Smearing bounds for a quantum plasma of three species

Point charges Z fill space on a rigid background of charge density −3/(4πr_s³), with Coulomb forces, in Hartree units. We bound the ground-state energy per particle, ε, at r_s = 0.03, 0.2, 3 and 8.

Species | Fixed share | Z | Mass | Statistics
A | 0.2 | 1 | 1 | Fermi, one flavour
B | 0.4 | 2 | 2 | Fermi, two flavours
C | 0.4 | 3 | 8 | Bose

Bounds are rounded outwards (lower ones down, upper ones up) unless marked ≈, and each species' trial energy is rounded up. Gaps come from the printed numbers.

Following Lieb and Narnhofer, smear each charge over a radius R, with a share Q(y) of it within yR. By Newton's theorem that lowers the repulsion, and with the self-energies Z²α/R added the electrostatic energy is positive. Here α = (1 + ∫₀¹Q²/y² dy)/2. The background costs ZβR²/(2r_s³) more, with β = ∫₀¹y² dQ. The best R = r_s∛(Zα/β) bounds the potential energy by −cZ^(5/3)/r_s, where c = (3/2)∛(α²β).

(a) The density ∝ (1 + y³)(1 − y²) has Q = (40/21)y³ − (8/7)y⁵ + (20/21)y⁶ − (5/7)y⁸, so Q²/y² = (1600/441)y⁴ − (640/147)y⁶ + (1600/441)y⁷ + (64/49)y⁸ − (240/49)y⁹ + (400/441)y¹⁰ + (80/49)y¹¹ − (200/147)y¹² + (25/49)y¹⁴. Then 2α = 1 + 320/441 − 640/1029 + 200/441 + 64/441 − 24/49 + 400/4851 + 20/147 − 200/1911 + 5/147 = 600524/441441, and β = 8/7 − 40/49 + 5/7 − 4/7 = 23/49. So ∛(α/β) = 1.132 and c ≤ 0.9017.

(b) The density ∝ (1 + 5y²)(1 − y²)/y has Q = (3/4)y² + (3/2)y⁴ − (5/4)y⁶, so Q²/y² = (9/16)y² + (9/4)y⁴ + (3/8)y⁶ − (15/4)y⁸ + (25/16)y¹⁰. Then 2α = 1 + 3/16 + 9/20 + 3/56 − 5/12 + 25/176 = 1636/1155, and β = 3/8 + 1 − 15/16 = 7/16. So ∛(α/β) = 1.174 and c ≤ 0.9048.

(c) The density ∝ y³(1 + 4y³)(1 − y³) has Q = y⁶ + 2y⁹ − 2y¹², so Q²/y² = y¹⁰ + 4y¹³ − 8y¹⁹ + 4y²². Then 2α = 1 + 1/11 + 2/7 − 2/5 + 4/23 = 10188/8855, and β = 3/4 + 18/11 − 12/7 = 207/308. So ∛(α/β) = 0.9495 and c ≤ 0.9089.

The uniform ball has α = β = 3/5 and c = 9/10, the best of these. Here ⟨Z^(5/3)⟩ = 0.2 + 0.4 × 3.1748 + 0.4 × 6.2403 = 3.9660, which one radius for all would raise to ∛(⟨Z²⟩²⟨Z⟩) = ∛(5.4² × 2.2) = 4.0032. Ideal Fermi seas bound the kinetic energy by (0.2 × 0.35462 + 0.4 × 0.17731)/r_s² ≈ 0.14185/r_s². From above, fermions take the best of a Fermi sea, a polarized one and a polarized determinant of Gaussians on a bcc lattice while bosons take a Bogoliubov state or a bcc crystal of Gaussians. The species are either mixed but independent, or apart in neutral domains, and the table has each one's energy per particle.

r_s | 0.03 | 0.2 | 3 | 8
ε ≥, uniform balls of one radius | 37.5 | −14.47 | −1.186 | −0.4482
ε ≥, (a) | 38.4 | −14.34 | −1.177 | −0.4449
ε ≥, (b) | 37.9 | −14.40 | −1.181 | −0.4464
ε ≥, (c) | 37.4 | −14.48 | −1.186 | −0.4484
ε ≥, uniform balls with R ∝ ∛Z | 38.6 | −14.31 | −1.175 | −0.4440
A mixed | 385.4 (sea) | 7.57 (sea) | −0.047 (sea) | −0.0304 (crystal)
B mixed | 162.5 (sea) | −0.75 (sea) | −0.502 (crystal) | −0.2136 (crystal)
C mixed | −55.9 (Bogoliubov) | −15.24 (crystal) | −1.392 (crystal) | −0.5410 (crystal)
ε ≤, mixed | 119.8 | −4.88 | −0.767 | −0.3079
A apart | 1929.7 (sea) | 40.97 (sea) | 0.003 (sea) | −0.0457 (crystal)
B apart | 338.3 (sea) | 1.43 (sea) | −0.659 (crystal) | −0.2891 (crystal)
C apart | −67.6 (Bogoliubov) | −17.68 (crystal) | −1.686 (crystal) | −0.6581 (crystal)
ε ≤, apart | 494.3 | 1.70 | −0.937 | −0.3880
best gap/(0.9⟨Z^(5/3)⟩/r_s) | 68% | 53% | 20% | 13%

With each species in its own neutral domain, the kinetic bound becomes 0.49001/r_s², so ε ≥ 425.4 at r_s = 0.03. That exceeds the upper bound, so there they don't separate in that way.